Saturation field of competing exchange on a six-coordinated tetragonal net, J = (1, −3, 1)

Spins 1/2 sit on an infinite six-coordinated tetragonal net. Its 3D cell has four sites (A1 to A4), and A3(1,0,0) is A3 shifted by (1,0,0) cells. Each cell's twelve bonds form three symmetry classes:
class 1, J₁ = 1: A1–A3(1,0,0), A1–A3(1,0,−1), A2–A4(0,1,0), A2–A4(0,1,1) (making chains)
class 2, J₂ = −3: A1–A2(0,0,−1), A1–A4(0,0,1), A2–A3(0,0,−1), A3–A4(0,0,−1) (making chains)
class 3, J₃ = 1: A1–A2, A1–A4, A2–A3, A3–A4 (making squares)
H = Σ J Sᵢ·Sⱼ − h Σ Sᶻᵢ counts each bond once, with ħ = 1. Bound h*, the least h at which the fully polarized state is a ground state.

Bounds are rounded outwards (lower ones down, upper ones up), and a tiny safety margin can shift even round values. Gaps come from the printed bounds.

Let p₁, p₂, p₃ average the singlet projector Π = 1/4 − S·S by class, and n average ν = 1/2 − Sᶻ. A cell's energy exceeds the polarized state's by −4p₁ + 12p₂ − 4p₃ + 4hn. Since 0 ≤ Πᵢⱼ ≤ νᵢ + νⱼ, and the antiferromagnetic couplings sum to 4 at A1, h* ≤ 4.

Give a magnon, or one flipped spin, the amplitudes u = 1, −1, 1, −1 on A1, A2, A3, A4, changing sign with each step along the third axis. A bond's Π is then (Δu)²/2, and by class Σ(Δu)² is 2 × 2² = 8, 0 and 4 × 2² = 16. So h* ≥ (8 + 16)/(2 × 4) = 3.

This optimized state lies below the polarized one for h under its entry, by interval arithmetic.
state | h* ≥
one magnon, with Bloch phases (95°, −95°, −170°) per cell | 3.041
A search for compact bound states of two, three or four magnons found none that beats one magnon.

Spread the coefficients of −4p₁ + 12p₂ − 4p₃ + 4hn over a cluster to make an operator W, perhaps with added terms whose weights cancel over equivalent places. If W ≥ 0, then summing its symmetry copies shows that no state lies below the polarized one, so h* ≤ h. Here are six of 50 clusters tried with tuned weights, each the best trade-off of bound and simplicity in its size range, except V, picked as a weaker contrast:
I, A1 with two of its six neighbours and two further sites: A1, A3(1,0,0), A3(1,0,−1), A2(1,0,0), A4(1,0,−1)
II, a class-1 bond with six of its ten neighbours: A1, A3(1,0,0), A1(0,0,1), A3(1,0,−1), A2, A2(1,0,0), A4, A4(1,0,0)
III, a square with six of its 15 neighbours: A1, A2, A1(0,0,1), A4(0,0,1), A4, A2(0,0,1), A3, A3(0,0,1), A2(0,−1,0), A4(0,1,1)
IV, a square with seven of its 15 neighbours and one further site: A1, A2, A1(0,0,1), A4(0,0,1), A3(1,0,0), A3, A3(0,0,1), A1(−1,0,1), A4, A2(0,0,1), A2(0,−1,0), A4(0,1,1)
V, a class-1 bond with eight of its ten neighbours and two further sites: A1, A3(1,0,0), A1(0,0,1), A3(1,0,−1), A2, A2(1,0,0), A4(0,0,1), A4(1,0,−1), A4, A4(1,0,0), A1(0,0,−1), A3(1,0,1)
VI, a square with nine of its 15 neighbours and one further site: A1, A2, A1(0,0,1), A4(0,0,1), A3(1,0,0), A3, A3(0,0,1), A1(−1,0,1), A4, A2(0,0,1), A2(0,−1,0), A4(0,1,1), A3(1,0,1), A3(1,0,−1)
The table has the best h at which a search by Newton's method certified each, to 0.001, with the number of free weights in brackets.
cluster | sites | equal weights | tuned weights | added pair terms | added three-site terms | gap relative to 3.041 | seconds
I | 5 | 3.378 | 3.164 (2) | none free | none free | 4.0% | 0.3
II | 8 | 6.358 | 3.164 (5) | 3.164 (13) | 3.164 (31) | 4.0% | 1
III | 10 | 3.679 | 3.164 (3) | 3.143 (11) | 3.143 (40) | 3.4% | 3
IV | 12 | 3.751 | 3.143 (1) | none free | not run | 3.4% | 3
V | 12 | 4.381 | 3.164 (11) | 3.164 (45) | not run | 4.0% | 2
VI | 14 | 4.443 | 3.143 (15) | 3.042 (73) | not run | 0.033% | 27

At h = 3.15, number the sites of IV from 1 to 12 and share out these weights evenly:
Π, class 1, total −4: −4 over 1–5, 2–12, 3–5, 4–11, 6–8, 7–8, 9–11, 10–12
Π, class 2, total 12: 12 over 1–4, 2–3, 6–10, 7–9
Π, class 3, total −4: −4 over 1–2, 1–9, 2–6, 3–4, 3–10, 4–7, 6–9, 7–10
ν, total 12.6: 10.02 over 1, 2, 3, 4, 6, 7, 9, 10; 2.58 over 5, 8, 11, 12
With 1 to 6 flipped spins, W's lowest levels are 0.0022, 0.0078, 0.087, 0.18, 0.82, 1.6, and no other sector of flipped spins goes below the least of them. Interval Cholesky factorization proves W ≥ 0.0022 outside the polarized state, where it vanishes, so h* ≤ 3.15. The table's 3.143 comes from a separate certificate at that h, with the weights tuned to seven decimals.

The best upper bound is the table's entry for VI with added pair terms, whose certificate isn't printed. So 3.041 ≤ h* ≤ 3.042. The two sides are only 0.001 apart.